3 to 28 fermions held together by softened gravity

N identical fermions move in the three-dimensional continuum at zero total momentum, with H = Σpᵢ²/2m + Σv(rᵢⱼ) over all pairs and v(r) = −erf(r)/r. Units are ħ = m = 1. They have two spin states. Bound the bottom E of the spectrum when these hold 2 + 1, 5 + 3, 9 + 1 or 20 + 8 particles.

Bounds are rounded outwards (lower ones down, upper ones up), with each boson energy in the summary rounded up. Gaps come from the printed numbers.

Pairs. At zero total momentum H is the sum over pairs of ap² + v with a = 2/N (Hall–Post), so an even pair is above that operator's lowest even level, and an odd pair above its lowest odd one (0 if there is none). Even pairs outnumber odd ones by at most Σ(column − row) over the Young diagram whose columns are the spin populations.
Stars. H is also half the sum, over each choice of a central particle, of the others moving independently around it in ap² + v with a = 1/(N − 1) (Lévy-Leblond). They must fill its levels by Pauli's rule. Let Fₙ be the sum of the lowest n states; labels such as 1p count the levels within a partial wave. A spin state with n particles then contributes [(N − n)Fₙ + nFₙ₋₁]/2.
Upper bounds come from determinants of oscillator orbitals, the lowest being exp(−r²/2s), filled in the order x, y, z, xx, xy, xz, yy, …. With Q quanta, their internal kinetic energy is (Q + (3/2)(N − 1))/2s, and their potential energy is a sum of Talmi integrals Iₖ, the means of v in the densities r²ᵏ exp(−r²/2s). As v is concave in r², any tangent α + λr² lies above it, and that solvable problem bounds E from the same side (envelope theory).

N = 2 + 1. At a = 2/3 the even and odd levels are at least −0.2760 and −0.0931. The diagram gives 0, so on average at least 1.5 of the 3 pairs are odd, and E ≥ 1.5 × (−0.2760) + 1.5 × (−0.0931) ≥ −0.5537. At a = 1/2 the lowest states are at or above −0.3312 (1s) and −0.1228 (1p ×3), so E ≥ 0.5 F₂ + 2 F₁ = 0.5 × (−0.4540) + 2 × (−0.3312) ≥ −0.8894. The determinant has Q = 1 and ⟨H⟩ = 2/s + (3/2)I₀ + (3/2)I₁. At s = 4.84, I₀, I₁, … ≈ −0.34528, −0.24096, so ⟨H⟩ ≈ 0.41322 − 0.87936 and E ≤ −0.4661. The tangent at r = 5.34 has α ≈ −0.2809 and λ ≈ 0.003284, so E ≤ 3α + 4√(6λ) ≤ −0.2812.

N = 5 + 3. At a = 1/4 the even and odd levels are at least −0.4742 and −0.2276. The diagram gives −10, so at least 19 of the 28 pairs are odd, and E ≥ 9 × (−0.4742) + 19 × (−0.2276) ≥ −8.60. At a = 1/7 the lowest states are at or above −0.5886 (1s), −0.3421 (1p ×3) and −0.2497 (2s), so E ≥ 1.5 F₅ + 2.5 F₄ + 2.5 F₃ + 1.5 F₂ = 1.5 × (−1.8646) + 2.5 × (−1.6149) + 2.5 × (−1.2728) + 1.5 × (−0.9307) ≥ −11.42. The determinant has Q = 7 and ⟨H⟩ = 8.75/s + 7I₀ + (71/4)I₁ − (1/2)I₂ + (15/4)I₃. At s = 1.68, I₀, I₁, … ≈ −0.5404, −0.4016, −0.3269, −0.2812, so ⟨H⟩ ≈ 5.21 − 11.80 and E ≤ −6.59. The tangent at r = 3.13 has α ≈ −0.479197 and λ ≈ 0.0163022, so E ≤ 28α + 17.5√(16λ) ≤ −4.47.

N = 9 + 1. At a = 1/5 the even and odd levels are at least −0.5206 and −0.2708. The diagram gives −35, so at least 40 of the 45 pairs are odd, and E ≥ 5 × (−0.5206) + 40 × (−0.2708) ≥ −13.44. At a = 1/9 the lowest states are at or above −0.6370 (1s), −0.3982 (1p ×3), −0.2920 (2s) and −0.2349 (1d ×5), so E ≥ 0.5 F₉ + 4.5 F₈ + 4.5 F₁ = 0.5 × (−3.0632) + 4.5 × (−2.8283) + 4.5 × (−0.6370) ≥ −17.13. The determinant has Q = 13 and ⟨H⟩ = 13.25/s + 4I₀ + (145/4)I₁ − (29/2)I₂ + (77/4)I₃. At s = 1.65, I₀, I₁, … ≈ −0.54415, −0.40495, −0.32985, −0.28370, so ⟨H⟩ ≈ 8.03 − 17.53 and E ≤ −9.50. The tangent at r = 3.46 has α ≈ −0.4335 and λ ≈ 0.01207, so E ≤ 45α + 26.5√(20λ) ≤ −6.48.

N = 20 + 8. At a = 1/14 the even and odd levels are at least −0.7157 and −0.4978. The diagram gives −210, so at least 294 of the 378 pairs are odd, and E ≥ 84 × (−0.7157) + 294 × (−0.4978) ≥ −206.5. At a = 1/27 the lowest states are at or above −0.8156 (1s), −0.6365 (1p ×3), −0.5111 (2s), −0.4826 (1d ×5), −0.3980 (2p ×3) and −0.3557 (1f ×7), so E ≥ 4 F₂₀ + 10 F₁₉ + 10 F₈ + 4 F₇ = 4 × (−9.3331) + 10 × (−8.9774) + 10 × (−4.6840) + 4 × (−4.2014) ≥ −190.8. The determinant has Q = 56 and ⟨H⟩ = 48.25/s + (2615/64)I₀ + (14505/64)I₁ − (5285/32)I₂ + (10921/32)I₃ − (12285/64)I₄ + (8085/64)I₅. At s = 0.586, I₀, I₁, … ≈ −0.765641, −0.627929, −0.534802, −0.469076, −0.420779, −0.383967, so ⟨H⟩ ≈ 82.34 − 213.09 and E ≤ −130.7. The tangent at r = 1.93 has α ≈ −0.7587 and λ ≈ 0.06546, so E ≤ 378α + 96.5√(56λ) ≤ −102.0.

Summary. The first bound puts every pair in the even level. The gap is between the best lower bound and the upper one, relative to the size of the lower bound.
N | no Pauli rule | parity | stars | upper bound | gap
2 + 1 | −0.8280 | −0.5537 | −0.8894 | −0.4661 | 16% (parity)
5 + 3 | −13.28 | −8.60 | −11.42 | −6.59 | 23% (parity)
9 + 1 | −23.43 | −13.44 | −17.13 | −9.50 | 29% (parity)
20 + 8 | −270.6 | −206.5 | −190.8 | −130.7 | 31% (stars)
Subtracting the energy of a Gaussian state of as many bosons proves that antisymmetry costs at least −0.5537 + 0.7826 = 0.2289 for N = 3, −8.60 + 13.05 = 4.45 for N = 8, −13.44 + 23.13 = 9.69 for N = 10 and −190.8 + 269.7 = 78.9 for N = 28.